A particle in a floor plan of eight rectangles

· · A · ·
· B C · ·
D E F G H

The columns are 2, 2, 3, 3 and 2 wide, and the rows, from the top, 3, 4 and 4 high. Bound the lowest eigenvalue λ of the continuum −∇² in the lettered region, with ψ = 0 on its walls. Then bound the probabilities of some well-occupied rectangles.

Bounds, including those on probabilities, are rounded outwards (lower ones down, upper ones up). Gaps and the probabilities' ranges come from the printed bounds.

Enlarging the region lowers λ, so the enclosing 12×11 box gives λ ≥ π²(1/144 + 1/121) ≥ 0.1501. Rounding it into a disc of the same area 77 also lowers it (Faber–Krahn), so λ ≥ 2.4048²π/77 ≥ 0.2359. Along a wall-to-wall chord of length ℓ, the kinetic energy is at least π²/ℓ² per unit probability. Summed over the axis-parallel chords through a point, 1/ℓ² is 1/144 + 1/121 = 265/17424 in F; 1/144 + 1/64 = 13/576 in E; 1/121 + 1/25 = 146/3025 in C; 1/64 + 1/25 = 89/1600 in B; 1/144 + 1/16 = 5/72 in D, G and H; 1/121 + 1/9 = 130/1089 in A. So λ ≥ 265π²/17424 ≥ 0.1501.

The inscribed 5×8 rectangle BCEF gives λ ≤ 89π²/1600 ≤ 0.5490. A better trial state mixes the normalized ground states of three rectangles, each extended by zero: u₁ on BCEF (5×8, level 0.5490), u₂ on DEFGH (12×4, level 0.6854) and u₃ on ACF (3×11, level 1.179). Where they overlap, (∫uᵢuⱼ, ∫∇uᵢ·∇uⱼ) is (0.437, 0.0975) for u₁u₂; (0.638, 0.305) for u₁u₃; (0.250, 0.0376) for u₂u₃. These are rounded to the safe side, and ψ = 10u₁ + 6u₂ + u₃ has ∫ψ² ≥ 205.2 and ∫|∇ψ|² ≤ 99.0046, so λ ≤ 0.4825.

Hersch's method gives each shared edge its own number p, and adds p∫ψ² over that edge to the energy on one side and −p∫ψ² on the other, which changes nothing in total. Each rectangle then separates into intervals with these Robin coefficients at their ends (∞ at walls), and λ is at least the lowest rectangle's level. The table gives each interval's two coefficients and its ground state, with rounded constants and coordinates measured within the rectangle, and adds up the exact levels, each rounded down.

rectangle | x ends: ground state | y ends: ground state | level ≥
A | (∞, ∞): sin(πx/3) | (−0.85, ∞): sinh(0.839(3−y)) | 1.096 − 0.704 = 0.392
B | (∞, −0.22): sin(0.613x) | (−0.23, ∞): sin(0.121(4−y)) | 0.375 + 0.014 = 0.389
C | (0.22, ∞): sin(0.635(3−x)) | (−0.21, 0.85): sinh(0.100(4−y) + 0.12) | 0.402 − 0.011 = 0.391
D | (∞, −0.64): sinh(0.471x) | (∞, ∞): sin(πy/4) | −0.223 + 0.616 = 0.393
E | (0.64, −0.11): sin(0.377x + 0.53) | (∞, 0.23): sin(0.500y) | 0.142 + 0.250 = 0.392
F | (0.11, 0.48): cos(0.389x − 0.28) | (∞, 0.21): sin(0.493y) | 0.151 + 0.243 = 0.394
G | (−0.48, 0.64): sinh(0.471(3−x) + 0.94) | (∞, ∞): sin(πy/4) | −0.223 + 0.616 = 0.393
H | (−0.64, ∞): sinh(0.471(2−x)) | (∞, ∞): sin(πy/4) | −0.223 + 0.616 = 0.393

Hence λ ≥ 0.389, set by B. Subdividing tightens this. Each row below uses the optimal p on its grid for the lower bound, and Rayleigh–Ritz with piecewise biquadratic functions for the upper one. Graded parts grow as 1:3:5:… from both ends.

parts per side | numbers p | functions | lower | upper | gap/upper | time
1 | 8 | 17 | 0.393 | 0.438 | 10% | 5 ms
2 equal | 48 | 97 | 0.404 | 0.430 | 6.0% | 9 ms
4 equal | 224 | 449 | 0.415 | 0.428 | 3.0% | 20 ms
8 equal | 960 | 1921 | 0.4208 | 0.4263 | 1.3% | 60 ms
8 graded | 960 | 1921 | 0.4231 | 0.4259 | 0.66% | 60 ms
16 graded | 3968 | 7937 | 0.42496 | 0.42572 | 0.18% | 0.3 s

The certificate's 0.389 closes 81% of the gap between Faber–Krahn's 0.2359 and the upper bound 0.42572.

Add a potential ±v where the ground state has probability P. As a trial state it gives λ(±v) ≤ λ ± vP, so with λ ≤ 0.42572, Hersch's lower bounds on λ(+v) and λ(−v) confine P.

place | v | λ(+v) ≥ | λ(−v) ≥ | proved range of P | best trial state
F | 0.05 | 0.44426 | 0.40332 | 37.0% to 44.8% | 41.0%
C | 0.05 | 0.43487 | 0.41282 | 18.3% to 25.8% | 22.0%
E | 0.1 | 0.44339 | 0.40210 | 17.6% to 23.7% | 20.6%
B | 0.1 | 0.43318 | 0.41444 | 7.4% to 11.3% | 9.3%